Whole electrons as constraints: S₃⁺ as the S1–S2 bond stretches, (5e, 5o)

The model geometry is C2v, with these bond lengths in Å: S1–S2, S2–S3 1.90. Angle: S1–S2–S3 132°. From there S1–S2 is set to r = 1.9, 3.8, 4.8 and 6.1 Å, the pieces moving rigidly. At each point H is the Coulomb Hamiltonian of 5 electrons in the 5 active orbitals of a ²A′ CASSCF/def2-SVP solution, with 21 inner orbitals (17 a′, 4 a″) kept full. This finite model is defined by its integrals in double precision, and its lower bounds say nothing about the continuum.

The active orbitals are rotated to diagonalize their Löwdin population on one side of the bond, A (S1), assigned to A if that exceeds ½, and made natural within each side. At 6.1 Å, A has orbital 1 of these (Cs labels):
1 (a′): S1 3p
2 (a′): σ(S2–S3); S2 3p 49%, S3 3p 48%
3 (a″): π(S2–S3); S2 3p 51%, S3 3p 48%
4 (a″): π*(S2–S3); S3 3p 50%, S2 3p 49%
5 (a′): σ*(S2–S3); S3 3p 41%, S2 3p 40%

E(r) is H's lowest doublet eigenvalue, in millihartree (mEh) from −1191.871 hartree, and the stretching energy is E(6.1 Å) − E(1.9 Å). Do the density-matrix lower bounds share out fractions of an electron, and what does it buy to forbid that?

Energy bounds are rounded outwards (lower ones down, upper ones up). The gaps and percentages that follow come from the printed numbers.

⟨H⟩ is linear in the one- and two-electron density matrices (the moments), so its minimum under conditions that every state obeys is a lower bound, here certified in interval arithmetic. The minimizing moments are called the optimum. With annihilators a, occupations n = a†a and their total N, ⟨B†B⟩ ≥ 0 for any linear combination B of monomials aa (D), a†a† (Q) or a†a (G). For aaa (T1) or a†aa (T2), the three-electron terms cancel in ⟨B†B + BB†⟩ ≥ 0. With S_z = S = 1/2, the sum rules are ⟨X(N↑ − 3)⟩ = ⟨X(N↓ − 2)⟩ = ⟨XS₊⟩ = 0 for X = 1 or a†a.

A count K, meaning a sum of occupations with integer coefficients, has integer eigenvalues, so ⟨(K − j)(K − j − 1)⟩ ≥ 0 for every whole j. This cut is linear in the moments. It says that if ⟨K⟩ has the fractional part f, then K's variance is at least f(1 − f), where G only asks for 0.

Full CI gives a numerically exact trial state Ψ, and a stretching energy of 132.668 mEh. Each lower bound below is followed by its gap to the trial energy, as a share of that. N_A counts the active electrons on A, and is listed by its mean and variance (rounded and uncertified).
r | E ≤ | N_A in Ψ | E ≥ by DQG | its N_A | E ≥ by DQG+T1+T2 | its N_A
1.9 Å | 0.489 | 1.007, 0.042 | −1.83 (1.7%) | 1.008, 0.042 | 0.385 (0.078%) | 1.007, 0.042
3.8 Å | 105.463 | 1.000, 0.000 | 103.38 (1.6%) | 1.000, 0.000 | 105.372 (0.069%) | 1.000, 0.000
4.8 Å | 127.184 | 1.000, 0.000 | 125.13 (1.5%) | 1.000, 0.000 | 127.094 (0.068%) | 1.000, 0.000
6.1 Å | 133.157 | 1.000, 0.000 | 131.11 (1.5%) | 1.000, 0.000 | 133.067 (0.068%) | 1.000, 0.000
At 6.1 Å neither optimum clearly breaks the cut for N_A, but other counts can still be too sharp.

At 6.1 Å, Ψ has the leading weights |12200⟩ 0.922, |12020⟩ 0.054, |11111⟩ 0.016, |10202⟩ 0.0059 (digits are occupations), and the mean occupations 1.00, 1.97, 1.87, 0.13, 0.03. The DQG optimum has 1.00, 1.97, 1.86, 0.14, 0.03. A search over coefficients 0 and ±1 now adds, at first one at a time, cuts that are violated by over 0.001 (n with no arrow counts both spins). Each line describes the optimum under the cuts above it, only the first few are shown, and a sum marked ≈ was taken before rounding. From DQG, each line's cut is the best of up to six tried.

From DQG, where E ≥ 131.11:
K = n₁ + n₂ + n₅↑ − n₃ − n₄ has the mean 0.9824 and the variance 0.0145, below 0.9824×0.0176 = 0.0173 (in Ψ, 0.9851 and 0.0216). Imposing ⟨K(K − 1)⟩ ≥ 0 gives E ≥ 131.12, with 0.5% of the gap closed.
K = n₂ + n₃↑ + n₅ − n₁ has the mean 1.9317 and the variance 0.0620, below 0.9317×0.0683 = 0.0636 (in Ψ, 1.9363 and 0.0608). Imposing ⟨(K − 1)(K − 2)⟩ ≥ 0 gains next to nothing.
K = n₂ + n₅ − n₃↑ − n₄ has the mean 0.9313 and the variance 0.0606, below 0.9313×0.0687 = 0.0640 (in Ψ, 0.9365 and 0.0663). Imposing ⟨K(K − 1)⟩ ≥ 0 gives E ≥ 131.13, with 1.0% of the gap closed so far.

At 3.8 Å, the orbitals are 1 [S1 3p, a′], 2 [σ(S2–S3), a′], 3 [π(S2–S3), a″], 4 [π*(S2–S3), a″] and 5 [σ*(S2–S3), a′], with the first on A. Ψ has the leading weights |12200⟩ 0.922, |12020⟩ 0.054, |11111⟩ 0.016, |10202⟩ 0.0059, and the mean occupations 1.00, 1.97, 1.87, 0.13, 0.03. The DQG optimum has 1.00, 1.97, 1.86, 0.14, 0.03.

From DQG, where E ≥ 103.38:
K = n₁ + n₂ + n₅↑ − n₃ − n₄ has the mean 0.9824 and the variance 0.0145, below 0.9824×0.0176 = 0.0173 (in Ψ, 0.9850 and 0.0217). Imposing ⟨K(K − 1)⟩ ≥ 0 gives E ≥ 103.39, with 0.5% of the gap closed.
K = n₃ + n₄ + n₅↑ − n₂↓ − n₅↓ has the mean 1.0169 and the variance 0.0151, below 0.0169×0.9831 = 0.0166 (in Ψ, 1.0152 and 0.0208). Imposing ⟨(K − 1)(K − 2)⟩ ≥ 0 gives E ≥ 103.40, with 1.0% of the gap closed so far.

The lower bounds after up to 23 such cuts each (at most 12 a round), with the share of each gap that the cut for N_A alone closes, and that all of them close (– if the search found none violated by over 0.001 at the start, or there was no gap):
r | DQG and cuts | N_A alone | all cuts | DQG+T1+T2 and cuts | N_A alone | all cuts
1.9 Å | −1.83 (1.7%) | – | – | 0.385 (0.078%) | – | –
3.8 Å | 103.40 (1.6%) | – | 1.0% | 105.372 (0.069%) | – | –
4.8 Å | 125.17 (1.5%) | – | 1.9% | 127.094 (0.068%) | – | –
6.1 Å | 131.13 (1.5%) | – | 1.0% | 133.067 (0.068%) | – | –

At 6.1 Å, DQG with cuts (6.1 s, the whole search included) is still looser than DQG+T1+T2 without (1.4 s). In this orbital space the stretching energy is at least 131.11 − 0.489 = 130.621 mEh by DQG, and at least 133.067 − 0.489 = 132.578 by DQG+T1+T2.